Sharing the kinetic energy among the terms of the potential 4r + r³

In the continuum in three dimensions, H = −∇² + V(r) (ħ = 1, mass ½), with V(r) = 4r + r³. Bound the lowest level E for ℓ = 0, ℓ = 4 and ℓ = 6 by splitting H into two one-term problems. Errors, in brackets, are relative to the kinetic energy.

Bounds are rounded outwards (lower ones down, upper ones up), and the scaled levels ε are rounded down. Errors come from the printed numbers.

Give each term a share x of T = −∇². The lowest level of a sum is at least the sum of the lowest levels, which by scaling are 4^(2/3) x^(1/3) ε for 4r and x^(3/5) ε for r³. Each ε is the level for coefficients of unit size. It depends on λ, where the centrifugal term is (λ² − ¼)/r². Validated node counts bound ε from below. The best shares make ⟨T⟩ equal in the pieces' own ground states. Next, λ²/r² can have its own shares y, so that a piece's kinetic part is proportional to x(−d²/dr² − 1/(4r²)) + yλ²/r², and its own λ is λ√(y/x). The best y make the pieces agree on ⟨1/r²⟩ too. Moments are uncertified, as is a piece's slack, which is its energy in the true state minus its lowest level. Errors are measured from the middle of the true level's interval.

For ℓ = 0, λ = 0.5, and the true level has 6.98456 < E < 6.98457, ⟨T⟩ ≈ 2.89 and ⟨1/r²⟩ ≈ 3.93. With ε = 2.3381 and 3.45056, equal shares give 4.6762 + 2.2765, or E ≥ 6.952 (1.1%), and ⟨T⟩ ≈ 3.12 and 2.73. Shares 0.563 and 0.437 give 4.8649 + 2.0998, or E ≥ 6.964 (0.71%), with ⟨T⟩ ≈ 2.88 and 2.88, and ⟨1/r²⟩ ≈ 4.16 and 3.63. With both kinds of share:
term | x | y | own λ | ε | level | ⟨1/r²⟩ | share of slack
4r | 0.53 | 0.628 | 0.54427 | 2.38764 | 4.8689 | 3.94 | 52%
r³ | 0.47 | 0.372 | 0.44483 | 3.30713 | 2.1024 | 3.94 | 48%
This sums to E ≥ 6.971 (0.47%), so y removes 34% of the error. The radial function exp(−½(r/b)²) has ⟨H⟩ ≈ 1.5/b² + 4.51352b + 2.25676b³. At b = 0.72 that is 2.89352 + 3.24973 + 0.84233, so E ≤ 6.9856 (0.036%).

For ℓ = 4, λ = 4.5, and the true level has 22.339394 < E < 22.339395, ⟨T⟩ ≈ 10.8 and ⟨1/r²⟩ ≈ 0.433. With ε = 5.79442 and 15.5358, equal shares give 11.589 + 10.250, or E ≥ 21.83 (4.7%), and ⟨T⟩ ≈ 7.73 and 12.3. Shares 0.304 and 0.696 give 9.8177 + 12.4997, or E ≥ 22.317 (0.21%), with ⟨T⟩ ≈ 10.8 and 10.8, and ⟨1/r²⟩ ≈ 0.445 and 0.427. With both kinds of share:
term | x | y | own λ | ε | level | ⟨1/r²⟩
4r | 0.23 | 0.322 | 5.3245 | 6.37319 | 9.83949 | 0.432
r³ | 0.77 | 0.678 | 4.2226 | 14.6183 | 12.49658 | 0.433
This sums to E ≥ 22.3360 (0.031%), so y removes 85% of the error. The radial function r⁴ exp(−½(r/b)^2.1) has ⟨H⟩ ≈ 6.277622/b² + 8.593758b + 11.255417b³. At b = 0.763 that is 10.783161 + 6.557037 + 4.999599, so E ≤ 22.33980 (0.0038%).

For ℓ = 6, λ = 6.5, and the true level has 30.228853 < E < 30.228854, ⟨T⟩ ≈ 15.1 and ⟨1/r²⟩ ≈ 0.307. With ε = 7.1559 and 22.4001, equal shares give 14.31 + 14.78, or E ≥ 29.0 (8.1%), and ⟨T⟩ ≈ 9.54 and 17.7. Shares 0.251 and 0.749 give 11.3744 + 18.8338, or E ≥ 30.208 (0.14%), with ⟨T⟩ ≈ 15.1 and 15.1, and ⟨1/r²⟩ ≈ 0.315 and 0.305. With both kinds of share:
term | x | y | own λ | ε | level | ⟨1/r²⟩
4r | 0.18 | 0.263 | 7.8570 | 8.00936 | 11.39538 | 0.308
r³ | 0.82 | 0.737 | 6.1623 | 21.2126 | 18.83138 | 0.307
This sums to E ≥ 30.2267 (0.014%), so y removes 90% of the error. The radial function r⁶ exp(−½(r/b)^2.1) has ⟨H⟩ ≈ 8.677393/b² + 10.02491b + 17.28459b³. At b = 0.758 that is 15.102570 + 7.598882 + 7.527776, so E ≤ 30.22923 (0.0025%).